A particle in a wavy disc with the harmonics 5 and 6

A hard wall follows (ρ cos t, ρ sin t), with ρ = 1 + 0.05 cos 5t + 0.02 cos 6t. Bound the lowest eigenvalue λ of the continuum −∇² inside.

Bounds, including those on the sums u and v, are rounded outwards (lower ones down, upper ones up). Percentages come from the printed bounds.

The area is 1.00145π, so Faber–Krahn gives λ ≥ 5.774. In polar coordinates, these two sums solve −∇²ψ = k²ψ exactly, for k = 2.4 and 2.45:

u = J₀(2.4r) − 0.01 J₄(2.4r) cos 4θ + 3.8 J₅(2.4r) cos 5θ + 7.3 J₆(2.4r) cos 6θ
v = J₀(2.45r) − 0.03 J₁(2.45r) cos θ − 0.01 J₄(2.45r) cos 4θ + 3.4 J₅(2.45r) cos 5θ + 6 J₆(2.45r) cos 6θ

Along the part of the wall that symmetry doesn't repeat, with each term rounded to three decimals and left out if that gives zero:

t | r | u on the wall | v on the wall
0° | 1.070 | −0.082 − 0.001 + 0.083 + 0.036 = 0.036 | −0.107 − 0.014 − 0.001 + 0.082 + 0.033 = −0.007
15° | 1.013 | −0.014 + 0.017 = 0.003 | −0.039 − 0.015 + 0.017 = −0.037
30° | 0.937 | 0.084 − 0.040 − 0.017 = 0.027 | 0.058 − 0.014 − 0.039 − 0.016 = −0.011
45° | 0.965 | 0.047 + 0.001 − 0.037 = 0.011 | 0.022 − 0.011 + 0.001 − 0.036 = −0.024
60° | 1.045 | −0.052 + 0.038 + 0.031 = 0.017 | −0.078 − 0.007 + 0.037 + 0.029 = −0.019
75° | 1.048 | −0.056 + 0.074 = 0.018 | −0.082 − 0.004 + 0.072 = −0.014
90° | 0.980 | 0.028 − 0.001 − 0.022 = 0.005 | 0.002 − 0.001 − 0.020 = −0.019
105° | 0.952 | 0.064 − 0.048 = 0.016 | 0.039 + 0.004 − 0.047 = −0.004
120° | 0.995 | 0.009 − 0.030 + 0.024 = 0.003 | −0.017 + 0.008 − 0.030 + 0.022 = −0.017
135° | 1.035 | −0.041 + 0.001 + 0.051 = 0.011 | −0.066 + 0.010 + 0.001 + 0.050 = −0.005
150° | 1.023 | −0.026 + 0.059 − 0.028 = 0.005 | −0.052 + 0.013 + 0.058 − 0.026 = −0.007
165° | 0.987 | 0.019 − 0.015 = 0.004 | −0.007 + 0.015 − 0.015 = −0.007
180° | 0.970 | 0.040 − 0.001 − 0.054 + 0.021 = 0.006 | 0.015 + 0.016 − 0.001 − 0.053 + 0.019 = −0.004

A fine grid with a bound on the second derivative proves u ≥ 0.0019 and v ≤ −0.0033 on the whole wall. As v(0) = 1, a nodal domain of v lies inside, so λ ≤ 2.45² = 6.0025. If u were negative somewhere inside, that nodal domain would have the level 2.4², and so by Faber–Krahn an area of at least 1.004π. The area 1.00145π is too small. So u is positive, and by Barta λ ≥ 2.4² = 5.76, which falls short of the first bound. Linear programs for the coefficients, which must leave a margin for the gaps in the grid, give:

highest order | lower | upper | gap/upper | time
0 | 5.05 | 6.66 | 24% | 0.1 s
1 | 5.21 | 6.46 | 19% | 0.4 s
2 | 5.22 | 6.44 | 19% | 0.4 s
4 | 5.23 | 6.40 | 18% | 0.5 s
7 | 5.78 | 5.96 | 3.0% | 0.7 s
11 | 5.844 | 5.893 | 0.83% | 1.0 s
17 | 5.862 | 5.876 | 0.24% | 1.4 s

The best lower bound, 5.862, beats Faber–Krahn by 1.5%.